How much charge puts ClLi¹⁹⁺'s 1sσ level at −175.78125?

An electron in ℝ³ has H = −½Δ − λ(17/r_A + 3/r_B) in atomic units, with A and B fixed 0.08 apart. 1sσ is the lowest level with axial angular momentum 0. We enclose the coupling λ at which its energy is −175.78125.

Bounds are rounded outwards (lower ones down, upper ones up), and the denominator ⟨P·WP⟩ is rounded down. Gaps come from the printed bounds.

Put ξ = (r_A+r_B)/0.08, η = (r_B−r_A)/0.08 and ψ = e^(−0.75ξ)P(ξ,η). Times 2r_Ar_B, the equation becomes LP = λWP, with W = 1.6ξ + 1.12η ≥ 0.48 and
LP = −(ξ²−1)(P_ξξ − 1.5P_ξ) − 2ξ(P_ξ − 0.75P) − (1−η²)(P_ηη − 0.5625P) + 2ηP_η.
L is symmetric for the weight e^(−1.5ξ), under which ξ and η are independent, with ⟨ξ⟩ = 5/3, ⟨ξ²⟩ = 29/9, ⟨η²⟩ = 1/3, ⟨η⁴⟩ = 1/5, ⟨η⁶⟩ = 1/7, ⟨η⁸⟩ = 1/9 and ⟨η¹⁰⟩ = 1/11.

λ is the lowest eigenvalue of this problem, and Temple's bound needs a floor ρ under the second. The values of 1/λ are the eigenvalues of the attraction relative to −½Δ + 175.78125. For one charge Z they are (4/75)Z times 1 (once), 1/2, 1/3, …, from hydrogen's levels at m = 0. By Weyl's inequality, the sum's second is at most A's second plus B's first. So 1/λ₂ ≤ (68/75)(1/2) + (4/25)(1), and ρ = 75/46 will do. Adding the two top ones already gives λ ≥ 15/16.

L acts as
L(1) = 0.5625 + 1.5ξ − 0.5625η²,
L(η) = 2.5625η + 1.5ξη − 0.5625η³,
L(η²) = −2 + 6.5625η² + 1.5ξη² − 0.5625η⁴,
L(η³) = −6η + 12.5625η³ + 1.5ξη³ − 0.5625η⁵,
so P = 17 + 10η + 4η² + η³ has LP = 1.5625 + 25.5ξ + 19.625η + 15ξη + 16.6875η² + 6ξη² + 6.9375η³ + 1.5ξη³ − 2.25η⁴ − 0.5625η⁵ and WP = 27.2ξ + 19.04η + 16ξη + 11.2η² + 6.4ξη² + 4.48η³ + 1.6ξη³ + 1.12η⁴.
Then ⟨P·LP⟩/⟨P·WP⟩ ≈ 1148.488/1153.774, the mean, is between 0.99541 and 0.99542, so λ ≤ 0.99542. The residual f = LP − WP is
1.5625 − 1.7ξ + 0.585η − ξη + 5.4875η² − 0.4ξη² + 2.4575η³ − 0.1ξη³ − 3.37η⁴ − 0.5625η⁵.
Averaged over η, f² is about 9.231 − 11.44ξ + 3.750ξ², and its exact coefficients give ⟨f²⟩ ≤ 2.25. The variance is at most ⟨f²/W⟩/⟨P·WP⟩, and W ≥ 0.48 puts that under 2.25/(0.48×1153.774) ≤ 0.00407. Temple's bound, mean − variance/(ρ − mean), is λ ≥ 0.99541 − 0.00407/(75/46 − 0.99542) ≥ 0.9890.

Goerisch's device recovers what W ≥ 0.48 wastes: for any polynomial w, ⟨f²/W⟩ ≤ 2⟨fw⟩ − ⟨Ww²⟩ + ⟨(f−Ww)²⟩/0.48. From 4.69 at w = 0, the best w of degrees (0,1) in ξ and η gives 3.41 (λ ≥ 0.99075), (1,2) gives 1.11 (λ ≥ 0.99389), (1,4) gives 0.982 (λ ≥ 0.99406), (2,6) gives 0.681 (λ ≥ 0.99448) and (4,8) gives 0.593 (λ ≥ 0.99460).

At w = 0, dropping any term but the 17 from 17 + 10η + 4η² + η³ leaves [0.31, 1.07] without 10η, [0.84, 1.01] without 4η² and [0.980, 0.996] without η³.

Lehmann's method maximizes Temple's bound over all P of given degrees in ξ and η, still with ρ = 75/46. The small w has the same degrees as P, and the large w, which the gap refers to, one more in ξ and two more in η. Each row raises whichever degree turns out to help more.
degrees | λ ≥ (small w) | λ ≥ (large w) | λ ≤ | gap/λ | time
(0,0) | 0.390 | 0.878 | 1.079 | 20% | 1 ms
(0,1) | 0.914 | 0.976 | 1.002 | 2.6% | 2 ms
(0,2) | 0.9871 | 0.9930 | 0.9955 | 0.25% | 3 ms
(0,3) | 0.9917 | 0.9943 | 0.9954 | 0.11% | 4 ms
(1,3) | 0.99456 | 0.99490 | 0.99509 | 0.019% | 10 ms
(2,3) | 0.994899 | 0.995011 | 0.995071 | 0.0060% | 20 ms
(2,4) | 0.994986 | 0.995038 | 0.995069 | 0.0031% | 30 ms
(3,4) | 0.9950476 | 0.9950592 | 0.9950669 | 0.00077% | 60 ms
(4,4) | 0.9950608 | 0.9950642 | 0.9950666 | 0.00024% | 0.1 s

By scaling, charges 17 and 3 at the distance 0.08λ have the energy (−175.78125)/λ². By the virial theorem, distance times energy falls as they part, so ClLi¹⁹⁺ at 0.08 has 1sσ below (−175.78125)/0.995067 ≤ −176.6.